Combining N-representability conditions on a budget: 6 electrons in 6 orbitals of diaminocarbene with the three bonds at N3 in one plane

Diaminocarbene (CH₄N₂, SMILES N[C]N, with its heavy atoms numbered from the left), with the three bonds at N3 in one plane. Bond lengths in Å: N1–C, C–N3 1.33; N1–H4, N3–H6 1.02. We keep 6 electrons in 6 localized RHF/6-31G* orbitals, and freeze the other 18. Filled in the mean field: 1 = σ(N1–H4), 2 = σ(N3–H6), 3 = π(N1–C). Empty: 4 = π*(N1–C–N3), 5 = σ*(N3–H6), 6 = σ*(N1–H4).

H = Σ h_pq E_pq + ½ Σ (pq|rs)(E_pq E_rs − δ_qr E_ps), where E_pq = a_p†a_q + b_p†b_q, and a and b annihilate up and down electrons. Our bounds are for this finite model, defined by these rounded integrals, with h_pq = h_qp, (pq|rs) = (qp|rs) = (rs|pq) and all others zero. Repulsion integrals under 2 were replaced by their mean field. All energies are in millihartree.
h11 = −3049, h22 = −2504, h33 = −2504, h44 = −1668, h55 = −1484, h66 = −1993, h12 = −5, h15 = −16, h16 = −284, h25 = −82, h26 = 12, h34 = −226, h56 = −17
(11|11) = 761, (11|22) = 234, (11|33) = 521, (11|44) = 320, (11|55) = 228, (11|66) = 678, (22|22) = 761, (22|33) = 228, (22|44) = 319, (22|55) = 678, (22|66) = 228, (33|33) = 595, (33|44) = 396, (33|55) = 221, (33|66) = 486, (44|44) = 540, (44|55) = 309, (44|66) = 309, (55|55) = 665, (55|66) = 225, (66|66) = 665
(13|13) = 41, (14|14) = 9, (16|16) = 170, (24|24) = 9, (25|25) = 170, (34|34) = 70, (36|36) = 21, (45|45) = 6, (46|46) = 6
(11|12) = −2, (11|15) = 18, (11|16) = 54, (11|26) = −11, (11|34) = 101, (11|56) = −6, (22|12) = −2, (22|15) = −11, (22|25) = 54, (22|26) = 18, (22|34) = −26, (22|56) = −6, (33|12) = −4, (33|15) = 7, (33|16) = 127, (33|25) = 14, (33|26) = −7, (33|34) = 92, (33|56) = 2, (44|12) = −3, (44|16) = 59, (44|25) = 59, (44|34) = −53, (44|56) = 7, (55|15) = −10, (55|16) = −2, (55|25) = 18, (55|26) = 16, (55|34) = −25, (55|56) = −7, (66|15) = 16, (66|16) = 18, (66|25) = −2, (66|26) = −10, (66|34) = 91, (66|56) = −7
(12|16) = −4, (12|25) = −4, (13|14) = 18, (13|36) = 24, (13|46) = 12, (14|36) = 11, (14|46) = 6, (15|16) = −2, (15|34) = 3, (16|25) = 8, (16|34) = 39, (16|56) = 7, (23|24) = −2, (24|45) = 6, (25|26) = −2, (25|34) = −13, (25|56) = 7, (26|34) = −3, (34|56) = −2, (36|46) = 10

What is the best lower bound on the energy E of the lowest singlet that we can find, if the conditions that we add to P, Q and G may cost 1000 in all? The variational 2-RDM (two-electron reduced density matrix) lower bound, or bootstrap, is a semidefinite program. Its unknowns are the one- and two-body moments (expectation values), and it minimizes ⟨H⟩ under conditions that the true state meets. The moments that it finds, the minimizer, need not be those of any state. They can be taken real, and averaged over spin rotations and the changes of orbitals' signs that leave H unchanged. We start with the sum rules ⟨N⟩ = 6, ⟨E_pq N⟩ = 6⟨E_pq⟩ and ⟨S²⟩ = 0, and with ⟨O†O⟩ ≥ 0 for every O that removes two electrons (the P condition), adds two (Q) or moves one (G).

For orbital 1, say, α1 = a1†a1, β1 = b1†b1, α1′ = 1 − α1, n1 = E11, m1 = 2 − n1, S1 is its spin, and z1, s1 and d1 project on zero, single and double occupation. A configuration lists the number of electrons in each orbital. The upper bound comes from a trial state, here the lowest singlet eigenvector, at −10185.120. Its main configurations, with their weights rounded down, are 222000 97.7%, 202020 0.77%, 022002 0.75%, 220200 0.36%, 121101 0.17%, 221100 0.09%. Numbers are computed in floating point unless they are called proved. Proved bounds are rounded outwards. Unproved energies and gains can be off by 1 in their last digit, as we round them so that they add up. Working uses the printed numbers, an expectation value given without working uses the unrounded moments, and a 0 may be a small number rounded.

P, Q and G give −10186.380, which leaves a gap of 1.260. We show a few of the moments, rounded, in units of 10⁻⁴. We mostly pick ones that differ a lot from the trial state's, or that a test below depends on.
moment | meaning | trial state | minimizer
d6 | σ*(N1–H4) doubly occupied | 77 | 83
m1n6 | holes in σ(N1–H4) times electrons in σ*(N1–H4) | 323 | 337
m2m3 | holes in σ(N3–H6) times holes in π(N1–C) | 5 | 74
m2n4 | holes in σ(N3–H6) times electrons in π*(N1–C–N3) | 5 | 68
m3n6 | holes in π(N1–C) times electrons in σ*(N1–H4) | 26 | 74
n4n6 | electrons in π*(N1–C–N3) times electrons in σ*(N1–H4) | 20 | 81
E43² | a pair from π(N1–C) to π*(N1–C–N3) | −1215 | −1364
Against the trial state, the minimizer changes the terms of H that move no electrons by +1.51. Among the others, it saves most on moving a pair from π(N1–C) to π*(N1–C–N3) (−1.05), then a pair from σ(N1–H4) to σ*(N1–H4) (−0.59), then a pair from π(N1–C) to σ*(N1–H4) (−0.35).
With K = n4 + n5 + n6 electrons excited, ⟨K(K − 1)⟩/⟨K⟩ would be 1 for double excitations alone. It is 1.01 in the trial state and 1.49 in the minimizer, whose excitations come in larger bunches.

Erdahl's T1 condition is ⟨O†O + OO†⟩ ≥ 0 for any sum O of products of three annihilators. The three-body terms cancel. T2 is like T1, but for products of a creator followed by two annihilators. The negative eigenvalues of the whole T1 matrix, over spin orbitals, add up to −364 in those units, with most weight on products of the orbitals 136 (21%), 245 (18%), 134 (8%) and 256 (7%). Those of T2 add up to −1469, led by 4†16 (7%), 3†25 (5%), 6†34 (4%) and 4†34 (4%).

To find the numbered tests, we scan thousands of simple inequalities at the minimizer, and pick a few that it breaks, favouring short ones with a large estimated gain.

(1) An odd number of electrons in σ(N1–H4), π(N1–C) and σ*(N1–H4) leaves a net spin. With Y = m1 + m3 − n6 − 1 and T = S1 − S3 + S6, Y + 2Tz is odd, so its square is at least 1, and averaging over rotations gives 3Y² + 4T² ≥ 3.
⟨Y²⟩ = ⟨1 − m1 − m3 + 3 n6 + 2 z1 + 2 z3 + 2 d6 + 2 m1m3 − 2 m1n6 − 2 m3n6⟩ = 10000 − 175 − 132 + 3(178) + 2(80) + 2(52) + 2(83) + 2(40) − 2(337) − 2(74) = 9915
⟨T²⟩ = ⟨¾ s1 + ¾ s3 + ¾ s6 − 2 S1·S3 + 2 S1·S6 − 2 S3·S6⟩ = ¾(16) + ¾(28) + ¾(12) − 2(−6) + 2(−9) − 2(7) = 22
⟨3Y² + 4T² − 3⟩ = 3(9915) + 4(22) − 30000 = −167, which is impossible. The trial state gives 56.

(2) The spin of σ*(N1–H4) can't pair fully with σ(N1–H4) and π*(N1–C–N3) at once. They have spin j ≤ 1, and its product with a spin ½ is at least −(j + 1)/2. So S6·(S1 + S4) ≥ −s6.
⟨s6 + S1·S6 + S4·S6⟩ = 12 + (−9) + (−8) = −5, which is impossible. The trial state gives 0.6.

(3) W = 2 S1·S6 + S4·S6 vanishes unless σ*(N1–H4) has an unpaired electron. If only orbital 1 has one too, W ≥ −3/2, and if only 4 has, W ≥ −¾. If both have, W is ¾ in the quartet and −¾ ± ½√3 in the doublets. So, rounding down, W ≥ −(13/8) s6.
⟨(13/8) s6 + 2 S1·S6 + S4·S6⟩ = (13/8)(12) + 2(−9) + (−8) = −6.5, which is impossible. The trial state gives 1.7. Mixing in 6.5/8.2 ≈ 79% of the trial state would repair it, so alone it can close at most that much of the gap.

(4) An odd number of electrons in σ(N1–H4), π*(N1–C–N3) and σ*(N1–H4) leaves a net spin. With Y = m1 + n4 − n6 − 1 and T = S1 + S4 + S6, Y + 2Tz is odd, so 3Y² + 4T² ≥ 3.
⟨Y²⟩ = ⟨1 − m1 − n4 + 3 n6 + 2 z1 + 2 d4 + 2 d6 + 2 m1n4 − 2 m1n6 − 2 n4n6⟩ = 10000 − 175 − 131 + 3(178) + 2(80) + 2(49) + 2(83) + 2(48) − 2(337) − 2(81) = 9912
⟨T²⟩ = ⟨¾ s1 + ¾ s4 + ¾ s6 + 2 S1·S4 + 2 S1·S6 + 2 S4·S6⟩ = ¾(16) + ¾(32) + ¾(12) + 2(5) + 2(−9) + 2(−8) = 21
⟨3Y² + 4T² − 3⟩ = 3(9912) + 4(21) − 30000 = −180, which is impossible. The trial state gives 39.

T2′ extends T2 by letting each of its two squares add its own single annihilators, on any of the same orbitals, to O. Braces limit O to some orbitals. Three sets in braces give the orbitals for each of O's three factors. Doublet or quartet limits O to that spin. We can ask that a few orbitals have a positive reduced density matrix, with only the electron numbers and spins that the other orbitals can complete. Its higher moments are new unknowns, shared with any other condition on those orbitals.
A condition's cost is its number of Lagrange multipliers: one for an equation or inequality, and r(r + 1)/2 for each spin block with r rows, which makes 2034 for P, Q and G. Its least eigenvalue is that of its matrix at the current minimizer, in the moments' units, with a row for each distinct product of operators. Its gain is the rise in the bound when we add it and solve again. A density matrix has a row for each allowed state. Higher moments are chosen to make the least eigenvalue as large as possible, even where kept conditions share them.
These are the candidates, each tried on its own. Some come from the tests. The others are of types drawn at random, with any orbitals picked from many choices for a large estimated gain, at this minimizer or at the one with another candidate added.
condition | cost | least eigenvalue | gain
(a) (3) alone | 1 | – | 0.042
(b) density matrix of {1,4,6} | 105 | −1.4 | 0.610
(c) density matrix of {1,5,6} | 105 | −0.76 | 0.039
(d) T1 on {1,3}{1,4,6}{1,4,6} | 130 | −12 | 0.692
(e) T1 on {1,3,4,6} | 220 | −13 | 0.866
(f) T2′ on {4,6}†{1,4}{4,6} | 231 | −10 | 0.339
(g) quartet T2 on {1,4,5,6}†{1,4,6}{3,4,6} | 300 | −14 | 0.822
(h) T1 on {1,4,5}{3,4,6}{3,4,6} | 328 | −13 | 0.822

Do the gains add? We try some pairs.
conditions | cost | sum of their gains | gain together
(a) and (d) | 131 | 0.734 | 0.692
(a) and (f) | 232 | 0.381 | 0.339
(b) and (c) | 210 | 0.649 | 0.691
(b) and (f) | 336 | 0.949 | 0.610
(c) and (e) | 325 | 0.905 | 0.898
(c) and (g) | 405 | 0.861 | 0.847
(d) and (f) | 361 | 1.031 | 0.692
(d) and (g) | 430 | 1.514 | 0.828
(d) and (h) | 458 | 1.514 | 0.907
(e) and (g) | 520 | 1.688 | 0.917
(f) and (g) | 531 | 1.161 | 0.822
(f) and (h) | 559 | 1.161 | 0.823
Of these pairs, (e) and (g) overlap most, by 0.771. (b) and (c) help each other most, by 0.042.

These are all the combinations that fit the budget and leave no room for another candidate.
conditions | cost | sum of their gains | gain together
(a), (b), (c), (d), (e) and (f) | 792 | 2.588 | 0.952
(a), (b), (c), (d), (e) and (g) | 861 | 3.071 | 0.962
(a), (b), (c), (d), (e) and (h) | 889 | 3.071 | 0.976
(a), (b), (c), (d), (f) and (g) | 872 | 2.544 | 0.921
(a), (b), (c), (d), (f) and (h) | 900 | 2.544 | 0.959
(a), (b), (c), (d), (g) and (h) | 969 | 3.027 | 0.969
(a), (b), (c), (e), (f) and (g) | 962 | 2.718 | 0.962
(a), (b), (c), (e), (f) and (h) | 990 | 2.718 | 0.976
(a), (b), (d), (e), (f) and (g) | 987 | 3.371 | 0.922
(a), (b), (e), (g) and (h) | 954 | 3.162 | 0.951
(a), (b), (f), (g) and (h) | 965 | 2.635 | 0.941
(a), (c), (d), (e), (f) and (g) | 987 | 2.800 | 0.929
(a), (c), (e), (g) and (h) | 954 | 2.591 | 0.951
(a), (c), (f), (g) and (h) | 965 | 2.064 | 0.935
(a), (d), (e), (f) and (h) | 910 | 2.761 | 0.924
(a), (d), (e), (g) and (h) | 979 | 3.244 | 0.948
(a), (d), (f), (g) and (h) | 990 | 2.717 | 0.932
We keep (a), (b), (c), (d), (e) and (h). Adding up the separate gains would have chosen (a), (b), (d), (e), (f) and (g), and lost 0.054.

The gap is now 0.284. What is still wrong with the minimizer? The unit is now 10⁻⁵.
moment | meaning | trial state | minimizer
m2n4 | holes in σ(N3–H6) times electrons in π*(N1–C–N3) | 53 | 603
m2n5 | holes in σ(N3–H6) times electrons in σ*(N3–H6) | 3177 | 3200
n4n5 | electrons in π*(N1–C–N3) times electrons in σ*(N3–H6) | 47 | 585
E21 | an electron from σ(N1–H4) to σ(N3–H6) | 42 | 112
E61E43 | electrons from σ(N1–H4) to σ*(N1–H4) and from π(N1–C) to π*(N1–C–N3) | −7520 | −7769
Against the trial state, the minimizer changes the terms of H that move no electrons by +0.608. Among the others, it saves most on moving two electrons from σ(N1–H4) and π(N1–C) to π*(N1–C–N3) and σ*(N1–H4) (−0.186), then a pair from σ(N1–H4) to σ*(N1–H4) (−0.135), then a pair from σ(N3–H6) to π*(N1–C–N3) (−0.101).
⟨K(K − 1)⟩/⟨K⟩ is 1.28, against 1.01 in the trial state.

The negative eigenvalues of T1 add up to −1280, led by 256 (13%), 235 (11%), 134 (9%) and 156 (8%). Those of T2 add up to −4796, led by 4†25 (6%), 3†25 (6%), 5†25 (5%) and 4†34 (4%).

(5) This tests the amplitude for moving an electron from σ(N1–H4) to σ(N3–H6) with the T2′ operators u = n5a6, v = m2a6 and w = E21a6, writing (u,v) for ⟨u†v + vu†⟩.
(u,u) = ⟨n5 + 2 d5⟩ = 1618 + 2(787) = 3192
(v,v) = ⟨m2 + 2 z2⟩ = 1626 + 2(795) = 3216
(w,w) = ⟨m1 − ½ m1m2 − ½ m1n6 + ½ m2n6 − 2 S1·S2⟩ = 1734 − ½(100) − ½(3265) + ½(95) − 2(1) = 97
(u,v) = ⟨m2n5⟩ = 3200
(u,w) = ⟨E21n5⟩ = 15
(v,w) = ⟨E21 + m2E21 − ½ E21n6⟩ = 112 + 9 − ½(2) = 120
For O = 2u − 2v + w, (O,O) = 4(3192) + 4(3216) + 97 − 8(3200) + 4(15) − 4(120) = −291, which is impossible. The trial state gives 104.

(6) This tests the amplitude for moving an electron from σ(N1–H4) to σ(N3–H6) with the T2 operators u = b1†a2a5 and v = b1†a1a5.
(u,u) = ⟨β1′α2α5 + β1α2′α5′⟩ = ⟨½ m2 − ¼ m1m2 + ¼ m1n5 − ¼ m2n5 + ⅓ S1·S2 + ⅓ S1·S5 + ⅓ S2·S5⟩ = ½(1626) − ¼(100) + ¼(93) − ¼(3200) + ⅓(1) + ⅓(−4) + ⅓(−26) ≈ 1.6
(v,v) = ⟨α1β1′α5 + α1′β1α5′⟩ = ⟨½ m1 − z1 + ⅔ S1·S5⟩ = ½(1734) − 769 + ⅔(−4) ≈ 95
(u,v) = ⟨−a2†a1 + a2†a1β1′ + a2†a1α5⟩ = ⟨−½ E21 + ½ E21m1 + ⅙ E21n5 − ⅙ E51E25⟩ = −½(112) + ½(−13) + ⅙(15) − ⅙(−32) ≈ −55
For O = 3u + v, (O,O) = 9(1.6) + 95 + 6(−55) ≈ −221, which is impossible. The trial state gives 63.

Leaving out each addition in turn would lose 0.000, 0.033, 0.050, 0.000, 0.017 and 0.024. So T1 on {1,3}{1,4,6}{1,4,6}, for one, could now be dropped. For comparison, P, Q and G would leave 0.143 with all of T1 at a cost of 2695, or 0.014 with all of T2′ at a cost of 30201.

For the conditions that we kept, the Lagrange multipliers write H as a constant plus terms with nonnegative expectation values (a sum-of-squares certificate, too long to print). Rounding them and the trial state, checking in exact arithmetic and rounding the result outwards proves −10185.405 ≤ E ≤ −10185.120.
Evaluating the certificate in the trial state shows where the remaining gap is, rounded so as to add up: 0.041 in P, 0.021 in Q, 0.181 in G, 0.006 in the density matrix of {1,4,6}, 0.009 in the density matrix of {1,5,6}, 0.016 in T1 on {1,3,4,6} and 0.010 in T1 on {1,4,5}{3,4,6}{3,4,6}. The other conditions have under 0.001 each.